Local energies for two bosons and an impurity on a square

The bonds ⟨ij⟩ are 1–2, 1–4, 2–3, 3–4. Two bosons hop with amplitude −t and an impurity with −t′. Two bosons on one site have energy U, and each boson on the impurity's site adds V. Enclose the lowest eigenvalue E₀ for
  (a) t = 3; t′ = 4; U = 8; V = 1
  (b) t = 1; t′ = 1; U = 12; V = 2
  (c) t = 1; t′ = 3; U = 6; V = −4

Bounds are rounded outwards (lower ones down, upper ones up). Percentages come from the rounded numbers as printed.

(a) Let ψ depend on the particles' sites, in the order named. No off-diagonal element is positive, so by Perron–Frobenius some ground state is nonnegative and has every symmetry. Up to the site permutations (1 2 3 4) and (1 3), and exchanging the bosons, the amplitudes (with their weights) are ψ₁ on [1,1,1] (4), ψ₂ on [1,1,2] (8), ψ₃ on [1,1,3] (4), ψ₄ on [1,2,1] (16), ψ₅ on [1,2,3] (16), ψ₆ on [1,3,1] (8), ψ₇ on [1,3,2] (8). The weight w counts the configurations that share an amplitude. H is symmetric for the squared norm Σ wψ², and ⟨H⟩ = Σ wψ(Hψ)/Σ wψ². On the amplitudes, H acts as
  (Hψ)₁ = 10ψ₁ − 8ψ₂ − 12ψ₄
  (Hψ)₂ = −4ψ₁ + 8ψ₂ − 4ψ₃ − 6ψ₄ − 6ψ₅
  (Hψ)₃ = −8ψ₂ + 8ψ₃ − 12ψ₅
  (Hψ)₄ = −3ψ₁ − 3ψ₂ − 3ψ₄ − 4ψ₅ − 3ψ₆ − 3ψ₇
  (Hψ)₅ = −3ψ₂ − 3ψ₃ − 4ψ₄ − 4ψ₅ − 3ψ₆ − 3ψ₇
  (Hψ)₆ = −6ψ₄ − 6ψ₅ + ψ₆ − 8ψ₇
  (Hψ)₇ = −6ψ₄ − 6ψ₅ − 8ψ₆
The row sums are −10, −12, −12, −19, −20, −19, −20, so E₀ ≥ −20 (Gershgorin).

For any positive ψ, the lowest level is a weighted average of the entry-by-entry ratios Hψ/ψ, as the overlap of ψ with that nonnegative ground state shows. So the least ratio is a lower bound (Barta), while ⟨H⟩ is an upper bound. ψ = (9, 10, 10, 14, 15, 16, 17) gives Hψ = (−158, −170, −180, −258, −275, −294, −302), with ratios of about −17.56, −17, −18, −18.43, −18.33, −18.375, −17.76. The least gives E₀ ≥ −129/7 ≥ −18.4286, and ⟨H⟩ = (−5688 − 13600 − 7200 − 57792 − 66000 − 37632 − 41072)/(324 + 800 + 400 + 3136 + 3600 + 2048 + 2312) ≤ −18.1445.

ψ = (46, 50, 52, 74, 79, 85, 88) gives Hψ = (−828, −910, −932, −1345, −1437, −1537, −1598), with ratios of about −18, −18.2, −17.92, −18.18, −18.19, −18.08, −18.16. The least gives E₀ ≥ −91/5 = −18.2, and ⟨H⟩ = (−152352 − 364000 − 193856 − 1592480 − 1816368 − 1045160 − 1124992)/(8464 + 20000 + 10816 + 87616 + 99856 + 57800 + 61952) ≤ −18.1504.

Hence −18.2 ≤ E₀ ≤ −18.1504, a gap of 0.27% of the trial energy's depth below the best unsymmetrized configuration (at 0). Numerically (uncertified) E₀ ≈ −18.1506, so the lower bound has over 99% of the slack.

(b) Now
  (Hψ)₁ = 16ψ₁ − 2ψ₂ − 4ψ₄
  (Hψ)₂ = −ψ₁ + 12ψ₂ − ψ₃ − 2ψ₄ − 2ψ₅
  (Hψ)₃ = −2ψ₂ + 12ψ₃ − 4ψ₅
  (Hψ)₄ = −ψ₁ − ψ₂ + ψ₄ − ψ₅ − ψ₆ − ψ₇
  (Hψ)₅ = −ψ₂ − ψ₃ − ψ₄ − ψ₅ − ψ₆ − ψ₇
  (Hψ)₆ = −2ψ₄ − 2ψ₅ + 2ψ₆ − 2ψ₇
  (Hψ)₇ = −2ψ₄ − 2ψ₅ − 2ψ₆
The row sums are 10, 6, 6, −4, −6, −4, −6, so E₀ ≥ −6.

ψ = (1, 2, 2, 3, 5, 4, 5) gives Hψ = (0, 5, 0, −14, −21, −18, −24), with ratios of about 0, 2.5, 0, −4.67, −4.2, −4.5, −4.8. The least gives E₀ ≥ −24/5 = −4.8, and ⟨H⟩ = (80 − 672 − 1680 − 576 − 960)/(4 + 32 + 16 + 144 + 400 + 128 + 200) = −136/33 ≤ −4.1212.

ψ = (3, 4, 5, 10, 15, 14, 18) gives Hψ = (0, −10, −8, −44, −66, −58, −78), with ratios of about 0, −2.5, −1.6, −4.4, −4.4, −4.14, −4.33. The least gives E₀ ≥ −22/5 = −4.4, and ⟨H⟩ = (−320 − 160 − 7040 − 15840 − 6496 − 11232)/(36 + 128 + 100 + 1600 + 3600 + 1568 + 2592) = −1712/401 ≤ −4.2693.

ψ = (11, 16, 19, 46, 69, 63, 83) gives Hψ = (−40, −68, −80, −196, −296, −270, −356), with ratios of about −3.64, −4.25, −4.21, −4.26, −4.29, −4.29, −4.29. The least gives E₀ ≥ −296/69 ≥ −4.2899, and ⟨H⟩ = (−1760 − 8704 − 6080 − 144256 − 326784 − 136080 − 236384)/(484 + 2048 + 1444 + 33856 + 76176 + 31752 + 55112) ≤ −4.2815.

Hence −4.2899 ≤ E₀ ≤ −4.2815, a gap of 0.20% of the trial energy's depth below the best unsymmetrized configuration (at 0). Numerically E₀ ≈ −4.28166, so the lower bound has 98% of the slack.

(c) Now
  (Hψ)₁ = −2ψ₁ − 6ψ₂ − 4ψ₄
  (Hψ)₂ = −3ψ₁ + 6ψ₂ − 3ψ₃ − 2ψ₄ − 2ψ₅
  (Hψ)₃ = −6ψ₂ + 6ψ₃ − 4ψ₅
  (Hψ)₄ = −ψ₁ − ψ₂ − 7ψ₄ − 3ψ₅ − ψ₆ − ψ₇
  (Hψ)₅ = −ψ₂ − ψ₃ − 3ψ₄ − 3ψ₅ − ψ₆ − ψ₇
  (Hψ)₆ = −2ψ₄ − 2ψ₅ − 4ψ₆ − 6ψ₇
  (Hψ)₇ = −2ψ₄ − 2ψ₅ − 6ψ₆
The row sums are −12, −4, −4, −14, −10, −14, −10, so E₀ ≥ −14.

ψ = (4, 2, 2, 5, 3, 5, 4) gives Hψ = (−40, −22, −12, −59, −37, −60, −46), with ratios of about −10, −11, −6, −11.8, −12.33, −12, −11.5. The least gives E₀ ≥ −37/3 ≥ −12.3334, and ⟨H⟩ = (−640 − 352 − 96 − 4720 − 1776 − 2400 − 1472)/(64 + 32 + 16 + 400 + 144 + 200 + 128) = −1432/123 ≤ −11.6422.

ψ = (11, 6, 5, 17, 11, 18, 14) gives Hψ = (−126, −68, −50, −201, −127, −212, −164), with ratios of about −11.45, −11.33, −10, −11.82, −11.55, −11.78, −11.71. The least gives E₀ ≥ −201/17 ≥ −11.8236, and ⟨H⟩ = (−5544 − 3264 − 1000 − 54672 − 22352 − 30528 − 18368)/(484 + 288 + 100 + 4624 + 1936 + 2592 + 1568) ≤ −11.7087.

ψ = (52, 28, 22, 84, 53, 89, 69) gives Hψ = (−608, −328, −248, −985, −619, −1044, −808), with ratios of about −11.69, −11.71, −11.27, −11.73, −11.68, −11.73, −11.71. The least gives E₀ ≥ −1044/89 ≥ −11.7304, and ⟨H⟩ = (−126464 − 73472 − 21824 − 1323840 − 524912 − 743328 − 446016)/(10816 + 6272 + 1936 + 112896 + 44944 + 63368 + 38088) ≤ −11.7126.

Hence −11.7304 ≤ E₀ ≤ −11.7126, a gap of 0.23% of the trial energy's depth below the best unsymmetrized configuration (at −4). Numerically E₀ ≈ −11.7128, so the lower bound has 99% of the slack.